Blume–Emery–Griffiths model on the strained honeycomb lattice, with J₁, J₂, K₁, h and D

The infinite strained honeycomb lattice has sites (0,0), (0,2), repeated with periods (1,3) and (−1,3), with metric R² = 4x² + y². Each site has a spin S = 0 or ±1, and H = Σ J SᵢSⱼ + Σ K Sᵢ²Sⱼ² + Σ D Sᵢ² − Σ h Sᵢ, counting each pair once, with couplings labelled by symmetry class.

class | R² | example | pairs per site
1 | 4 | (0,0) to (0,2) | 1/2
2 | 5 | (1,−1) to (0,0) | 1

Bound the ground-state energy per site, E₀, for (J₁, J₂, K₁, h, D) = (−5, 4, 4, 5, 1), (3, −1, −3, 2, 1), (6, −1, 5, 1, 3) and (−6, 6, 4, 11, 3).

With spatial averages M = ⟨S⟩, Q = ⟨S²⟩, C = ⟨SᵢSⱼ⟩ and X = ⟨Sᵢ²Sⱼ²⟩, the energy per site is E = (1/2)J₁C₁ + J₂C₂ + (1/2)K₁X₁ − hM + DQ. An inequality that holds in every state of a small cluster can be averaged over all the cluster's symmetry images. That makes it a linear constraint on these moments in any configuration, periodic or not. Below, a, b, c, … are the values on a cluster's sites, in order, and brackets give the classes of their pairs. Each step adds a constraint that the last optimum violates, and minimizes E again. The steps were picked from a wider search, with the final certificate known.

For (−5, 4, 4, 5, 1), E = −5M + Q − (5/2)C₁ + 4C₂ + 2X₁. Term by term, E ≥ −23/2 at the moments (M, Q, C₁, C₂, X₁) = (1, 0, 1, −1, 0).
On the site a (0,0), the integer N = a has ⟨N⟩ = M and ⟨N²⟩ = Q, so N(N−1) ≥ 0 gives L₁ = −M + Q ≥ 0. It was −1 at the last optimum; now linear programming gives E ≥ −21/2 at (1, 1, 1, −1, 0).
On (1,−1), (0,0) [in class 2], (a+b)(a+b−1) ≥ 0 gives L₂ = −M + Q + C₂ ≥ 0. It was −1; now E ≥ −13/2 at (1, 1, 1, 0, 0).
On the sites of L₂, (a+b−1)(a+b−2) ≥ 0 gives L₃ = 1 − 3M + Q + C₂ ≥ 0. It was −1; now E ≥ −6 at (1/2, 1, 1, −1/2, 0).
On (0,0), (0,2) [in class 1], −ab + a²b² ≥ 0 in all 3² states, so L₄ = −C₁ + X₁ ≥ 0. It was −1; now E ≥ −4 at (1/2, 1, 1, −1/2, 1).
On the sites of L₂, −a − b + ab ≥ −1 in all 3² states, so L₅ = 1 − 2M + C₂ ≥ 0. It was −1/2; now E ≥ −7/2 at (0, 1, 1, −1, 1).
The certificate is E + 7/2 = 3L₂ + 2L₄ + L₅ + 2(1 − Q) + (1/2)(1 − C₁), in which no term is negative. From above, a search of periodic cells suggests S = −1 where x ≡ 0 mod 2; otherwise S = +1 (4-site cell). Per cell SᵢSⱼ sums to 2 over 2 and −4 over 4 pairs, which matches the optimum, so E₀ = −7/2.
Relative to the ordering energy (a uniformly random configuration’s energy minus this one’s), 14/9 + 7/2 = 91/18, the gap went 158%, 138%, 59%, 49%, 9.9%, 0, and dropping one constraint reopens it to 20% (L₂), 40% (L₄) or 9.9% (L₅). For general couplings the multipliers are 2J₂ − h on L₂, K₁/2 on L₄, h − J₂ on L₅, 2J₂ − h − D on (1 − Q) and (−J₁ − K₁)/2 on (1 − C₁). Varying D alone, the proof holds for D ≤ 3.

For (3, −1, −3, 2, 1), E = −2M + Q + (3/2)C₁ − C₂ − (3/2)X₁. With L₁ to L₅, E ≥ −5 at (1, 1, −1, 1, 1).
On the sites of L₄, (a+b)(a+b−1) ≥ 0 gives L₆ = −M + Q + C₁ ≥ 0. It was −1; now E ≥ −7/2 at (1, 1, 0, 1, 1).
On the sites of L₄, (a+b−1)(a+b−2) ≥ 0 gives L₇ = 1 − 3M + Q + C₁ ≥ 0. It was −1; now E ≥ −13/4 at (1/2, 1, −1/2, 1, 1).
On the sites of L₄, −a − b + a² + b² + ab − a²b² ≥ 0 in all 3² states, so L₈ = −2M + 2Q + C₁ − X₁ ≥ 0. It was −1/2; now E ≥ −3 at (0, 1, −1, 1, 1).
The certificate is E + 3 = L₆ + (1/2)L₈ + (1 − Q) + (1 − C₂) + (1 − X₁). Take S = −1 where y ≡ 0, 5 mod 6; otherwise S = +1 (4-site cell). Per cell SᵢSⱼ sums to −2 over 2 and 4 over 4 pairs, which matches the optimum, so E₀ = −3.
Relative to the ordering energy, 3, the gap went 67%, 17%, 8.3%, 0, and dropping one constraint reopens it to 8.3% (L₈). Dropping just L₆ costs nothing. For general couplings the multipliers are J₁ − h on L₆, (2h − J₁)/2 on L₈, h − D on (1 − Q), −J₂ on (1 − C₂) and (J₁ − K₁ − 2h)/2 on (1 − X₁). Varying J₂ alone, the proof holds for J₂ ≤ 0. Above 0 the structure is beaten by S = −1 where y ≡ 0 mod 3; otherwise S = +1 (2-site cell), with moments (0, 1, −1, −1, 1).

For (6, −1, 5, 1, 3), E = −M + 3Q + 3C₁ − C₂ + (5/2)X₁. With L₁ to L₈, E ≥ −3 at (−1, 0, −1, 1, 0).
On the sites of L₂, (b−a)(b−a−1) ≥ 0 gives L₉ = Q − C₂ ≥ 0. It was −1; now E ≥ −2 at (−1, 0, −1, 0, 0).
On the sites of L₄, (a+b)(a+b+1) ≥ 0 gives L₁₀ = M + Q + C₁ ≥ 0. It was −2; now E ≥ −1 at (0, 1, −1, 1, 0).
On the sites of L₄, ab + a²b² ≥ 0 in all 3² states, so L₁₁ = C₁ + X₁ ≥ 0. It was −1; now E ≥ 0 at (0, 0, 0, 0, 0).
The certificate is E = (3/2)L₆ + L₉ + (1/2)L₁₀ + L₁₁ + (3/2)X₁. Take S = 0 everywhere. Per cell SᵢSⱼ sums to 0 over 1 and 0 over 2 pairs, which matches the optimum, so E₀ = 0.
Relative to the ordering energy, 28/9, the gap went 96%, 64%, 32%, 0, and dropping one constraint reopens it to 32% (L₉) or 32% (L₁₁). Dropping just L₆ or L₁₀ costs nothing. As C₂ = (1/2)L₆ − L₉ + (1/2)L₁₀ − L₁₁ + X₁, any configuration within ε of E₀ has −ε ≤ C₂ ≤ ε.

For (−6, 6, 4, 11, 3), E = −11M + 3Q − 3C₁ + 6C₂ + 2X₁. With L₁ to L₁₁, E ≥ −5 at (1/2, 1/2, 1, 0, 1).
On the sites of L₄, (a−b)(a−b−1) ≥ 0 gives L₁₂ = Q − C₁ ≥ 0. It was −1/2; now E ≥ −9/2 at (1/2, 1/2, 1/2, 0, 1/2).
The certificate is E + 9/2 = (1/2)L₁ + (3/2)L₂ + 2L₄ + (9/2)L₅ + L₁₂. Take S = +1 where x ≡ 0 mod 2; otherwise S = 0 (4-site cell). Per cell SᵢSⱼ sums to 1 over 2 and 0 over 4 pairs, which matches the optimum, so E₀ = −9/2.
Relative to the ordering energy, 26/9 + 9/2 = 133/18, the gap went 6.8%, 0, and dropping one constraint reopens it to 20% (L₂), 20% (L₄), 27% (L₅) or 6.8% (L₁₂). Dropping just L₁ costs nothing. The simpler choice of S = +1 where y ≡ 2 mod 3; otherwise S = 0 (2-site cell) has moments (1/2, 1/2, 0, 0, 0), so the certificate's nonzero term is L₁₂ = 1/2, and it lies 1/2 above the lower bound.

The searches whose results were kept took 0.1 s.